One electron on the bare nuclei of C₄H₈Si (SMILES C#CC(C)[SiH3])

The 13 nuclei of C₄H₈Si are fixed by this idealized Z-matrix, in bohr and degrees:
C1
C2 C1 2.25
C3 C2 2.8 C1 180
C4 C3 2.9 C2 110
Si5 C3 3.6 C2 112 C4 −125
H6 C1 2 C2 180
H7 C3 2.05 C2 108 C4 115
H8 C4 2.05 C3 112 C2 −65
H9 C4 2.05 C3 111 C2 55
H10 C4 2.05 C3 111 C2 175
H11 Si5 2.8 C3 111 C2 65
H12 Si5 2.8 C3 111 C2 −60
H13 Si5 2.8 C3 110 C2 180
One nonrelativistic electron in ℝ³ has H = −½Δ − Σ Zᵢ/rᵢ in atomic units. We enclose the deepest levels of this ion, C₄H₈Si⁴⁵⁺.

Bounds are rounded outwards (lower ones down, upper ones up). Percentages come from the printed numbers.

Near a nucleus Z, the other 12 attract by Φ + U₁ + U₂ + …, where the multipole Uₗ has the angular mean square (Mₗrˡ)²/(2l+1), so M₁ is the field. Its 1s level should be near e = −Z²/2 − Φ. Distances are shown rounded, but all sums use them unrounded.
Si5: Φ = 6/7.22 + 6/5.32 + 6/3.6 + 6/5.40 + 1/9.04 + 1/4.69 + 1/5.79 + 1/7.24 + 1/5.76 + 3×1/2.8 ≈ 6.617, so e ≈ −104.617. The fields, 0.46 from C3, 0.21 from C2, 0.21 from C4, 0.13 from H11 and 8 more, combine to M₁ = 0.900; M₂ = 0.157 and M₃ = 0.069.

Cutting space into disjoint balls and their exterior, with Neumann conditions, lowers every level. For a nucleus alone in a ball of radius d, the slopes of hydrogen's regular s and p solutions at Zd give floors, in units of Z²: Si (d = 1) has its first two levels above −0.501×196 and −0.127×196; C (d = 0.7) has no level under −0.522×36; H (d = 0.6) has no level under −2.557. In Si5's ball the others attract by at most Σ Z/(distance − 1) ≈ 6/6.22 + 6/4.32 + 6/2.6 + 6/4.40 + 1/8.04 + 1/3.69 + 1/4.79 + 1/6.24 + 1/4.76 + 3×1/1.8, which rounds up to 8.7. The exterior's potential is harmonic, so it is lowest on some ball's surface. For each ball, here are that attraction, the floors under its first two levels, and the floor under the potential on its surface.
ball | others | first | second | surface
C1 | 10.3 | −29.1 | – | −18.9
C2 | 13.0 | −31.8 | – | −21.6
C3 | 14.3 | −33.1 | – | −22.9
C4 | 11.4 | −30.2 | – | −20.0
Si5 | 8.7 | −106.9 | −33.6 | −22.7
H7 (the worst H) | 13.7 | −16.3 | – | −15.4
So at most one level lies under ρ = −33.6, set by Si5's second level, and the ground energy is at least −106.9, against −1058 for the united atom. The balls tried give no ρ a full hartree above the 1s levels of C, so those aren't enclosed.

With that count, Temple's lower bound lies about σ²/(−33.6 − e) under the energy of a trial function with variance σ². A plain 1s has σ² ≈ M₁²/Z² + 9M₂²/2Z⁴ + 45M₃²/Z⁶. The factor 1 + Σ Uₗ(1/(lZ²) + r/((l+1)Z)), over l ≤ L, cancels those multipoles and gains about 9M₁²/4Z⁴ + 15M₂²/2Z⁶ + 525M₃²/8Z⁸.
Si5: σ² ≈ 0.900²/196 + 0.157²/8537 + 0.069²/167323 ≈ 0.0041, and with every remainder bounded it is at most 0.0042, costing 0.0042/71.0 = 5.9×10⁻⁵. Polarizing gains 4.7×10⁻⁵ + 2.5×10⁻⁸ + 2.1×10⁻¹⁰, and leaves σ² ≤ 3.3×10⁻⁶, 4.7×10⁻⁸, 1.7×10⁻⁸ for L = 1, 2, 3.

Temple's and Ritz's bounds take 0.1 s of interval arithmetic. The table has the level's enclosure without polarization, its widths before rounding as L grows, and the best enclosure.
level | near | L=0 | widths at L=1, 2, 3 | best | width/Φ
1 | Si5 | [−104.616769, −104.616710] | 5×10⁻⁸, 6×10⁻¹⁰, 2×10⁻¹⁰ | [−104.616757867, −104.616757866] | 2×10⁻⁸%

To more digits Si5's e is in [−104.6167105, −104.6167104], so level 1 lies between 4.73×10⁻⁵ and 4.75×10⁻⁵ below it. The balls' −106.9 was 2.2% too low.